Consistent marginals for the spin-(3/2, ½) XXZ chain with single-ion anisotropy

Each cell n ∈ ℤ has spins aₙ and bₙ of lengths 3/2 and ½ (ħ = 1), and

H = Σₙ [aˣₙbˣₙ + aʸₙbʸₙ + bˣₙaˣₙ₊₁ + bʸₙaʸₙ₊₁ − 0.5 (aᶻₙbᶻₙ + bᶻₙaᶻₙ₊₁) − 0.25 (aᶻₙ)²].

Bound the ground-state energy per cell, e, by requiring a cluster's density matrix to look translation invariant.

Gaps and percentages come from the printed, rounded numbers, unless stated otherwise.

On the consecutive sites a₁, b₁, a₂, b₂, a₃ (written a₁…a₃), sharing each term equally among its copies gives

K = (1/2) (aˣ₁bˣ₁ + aʸ₁bʸ₁ + aˣ₂bˣ₂ + aʸ₂bʸ₂ + bˣ₁aˣ₂ + bʸ₁aʸ₂ + bˣ₂aˣ₃ + bʸ₂aʸ₃) − (1/4) (aᶻ₁bᶻ₁ + aᶻ₂bᶻ₂ + bᶻ₁aᶻ₂ + bᶻ₂aᶻ₃) − (1/12) [(aᶻ₁)² + (aᶻ₂)² + (aᶻ₃)²],

whose translates add up to H. The lowest sectors of K begin at −1.758134 for total Sᶻ = ±½ (46 states), −1.746 for ±3/2 (38) and −1.719 for ±5/2 (25). So e ≥ −1.75814 (bounds are verified and rounded outwards). Averaged over translations, the true state has the same reduced density matrix (marginal) on a₁b₁a₂ and a₂b₂a₃, and minimizing ⟨K⟩ under that condition raises the bound to −1.75606. To see what matters, each row below requires one more operator to have the same mean on all its copies in the cluster. Each was picked for its gain and simplicity, from up to 13 tried at that step. Any last rows that gained almost nothing are left out.

operator | copies' means in the previous optimal density matrix | e ≥ | part of the full gain so far | lost if only this row is dropped (from unrounded values)
(aᶻₙ)² | 0.89, 0.76, 0.89 | −1.75645 | 81% | 37%
aˣₙbˣₙ + aʸₙbʸₙ | −0.831, −0.818 | −1.75620 | 93% | under 0.1%
bᶻₙ(aᶻₙ₊₁)³ | −0.167, −0.182 | −1.75614 | 96% | 4%
(aᶻₙ)³bᶻₙ | −0.176, −0.173 | −1.75612 | 97% | 0.7%

The multipliers of these conditions add terms that cancel between translates. Rounded, they give the certificate

K′ = 0.49 (aˣ₁bˣ₁ + aʸ₁bʸ₁) + 0.51 (aˣ₂bˣ₂ + aʸ₂bʸ₂) + 0.5 (bˣ₁aˣ₂ + bʸ₁aʸ₂) + 0.5 (bˣ₂aˣ₃ + bʸ₂aʸ₃) − 0.25 aᶻ₁bᶻ₁ − 0.25 aᶻ₂bᶻ₂ − 0.25 bᶻ₁aᶻ₂ − 0.25 bᶻ₂aᶻ₃ − 0.07 (aᶻ₁)² − 0.11 (aᶻ₂)² − 0.07 (aᶻ₃)² + 0.01 bᶻ₁(aᶻ₂)³ − 0.01 bᶻ₂(aᶻ₃)³ − 0.01 (aᶻ₁)³bᶻ₁ + 0.01 (aᶻ₂)³bᶻ₂.

The lowest sectors of K′ begin at −1.75617 for total Sᶻ = ±½, −1.742 for ±3/2 and −1.711 for ±5/2. So e ≥ −1.75617. The last row's −1.75612 uses the multipliers before rounding, and the full −1.75606 uses all the conditions, in separate certificates.

Matrix-product states of bond dimension χ give e ≤ −1.739 (χ = 2), −1.741 (χ = 4) and −1.742 (χ = 8 to 32). The best product state found has −1.7139, so the correlation energy is about 0.0281. The table's three lower bounds impose no condition, equal means for the terms of H, and equal marginals. The gap from the third to −1.742 is given relative to the correlation energy.

best cluster tried of each length | states | no condition | terms of H | marginals | gap | time
a₁b₁a₂ | 32 | −1.772 | −1.772 | −1.772 | 107% | 0.06 s
a₁…b₂ | 64 | −1.791 | −1.772 | −1.772 | 107% | 0.09 s
a₁…a₃ | 256 | −1.75814 | −1.75613 | −1.75606 | 50% | 0.3 s
a₁…b₃ | 512 | −1.768 | −1.75612 | −1.75606 | 50% | 0.5 s
b₁…b₄ | 1024 | −1.763 | −1.754 | −1.754 | 43% | 3 s

Hence −1.754 ≤ e ≤ −1.742. The lower bound comes from the marginals on b₁…b₄, by a separate certificate that is not printed. On b₁…b₄, operators outside H add nothing to the digits of −1.754.

uncertified mean | optimum on 5 spins | on 7 | trial state
aˣₙbˣₙ + aʸₙbʸₙ | −0.824 | −0.819 | −0.805
bˣₙaˣₙ₊₁ + bʸₙaʸₙ₊₁ | −0.824 | −0.819 | −0.805
aᶻₙbᶻₙ | −0.094 | −0.091 | −0.079
bᶻₙaᶻₙ₊₁ | −0.094 | −0.091 | −0.079
(aᶻₙ)² | 0.810 | 0.820 | 0.848
bᶻₙ(aᶻₙ₊₁)³ | −0.172 | −0.167 | −0.148
(aᶻₙ)³bᶻₙ | −0.172 | −0.167 | −0.148

The optimum has entropy 1.00 bits on a₁…a₃ but 2.00 on a₁b₁a₂, a drop that no translation-invariant state can have. On b₁…b₄ the drop is 1.0 bits.

With coefficient g on O = (aᶻₙ)², equal marginals within a₁…b₃ and freshly optimized trial states with χ ≤ 16 give:

g | e ≥ | e ≤ | product state | gap | ⟨O⟩ at the optimum | in the trial state
−0.125 | −1.664 | −1.644 | −1.600 | 45% | 0.683 | 0.719
−0.25 | −1.75606 | −1.742 | −1.7139 | 50% | 0.810 | 0.848
−0.375 | −1.8667 | −1.8579 | −1.8437 | 62% | 0.964 | 1.008
−0.5 | −1.9994 | −1.9957 | −1.9910 | 79% | 1.184 | 1.204
−0.75 | −2.437501 | −2.437499 | −2.437500 | too little correlation energy | 2.166 | 2.249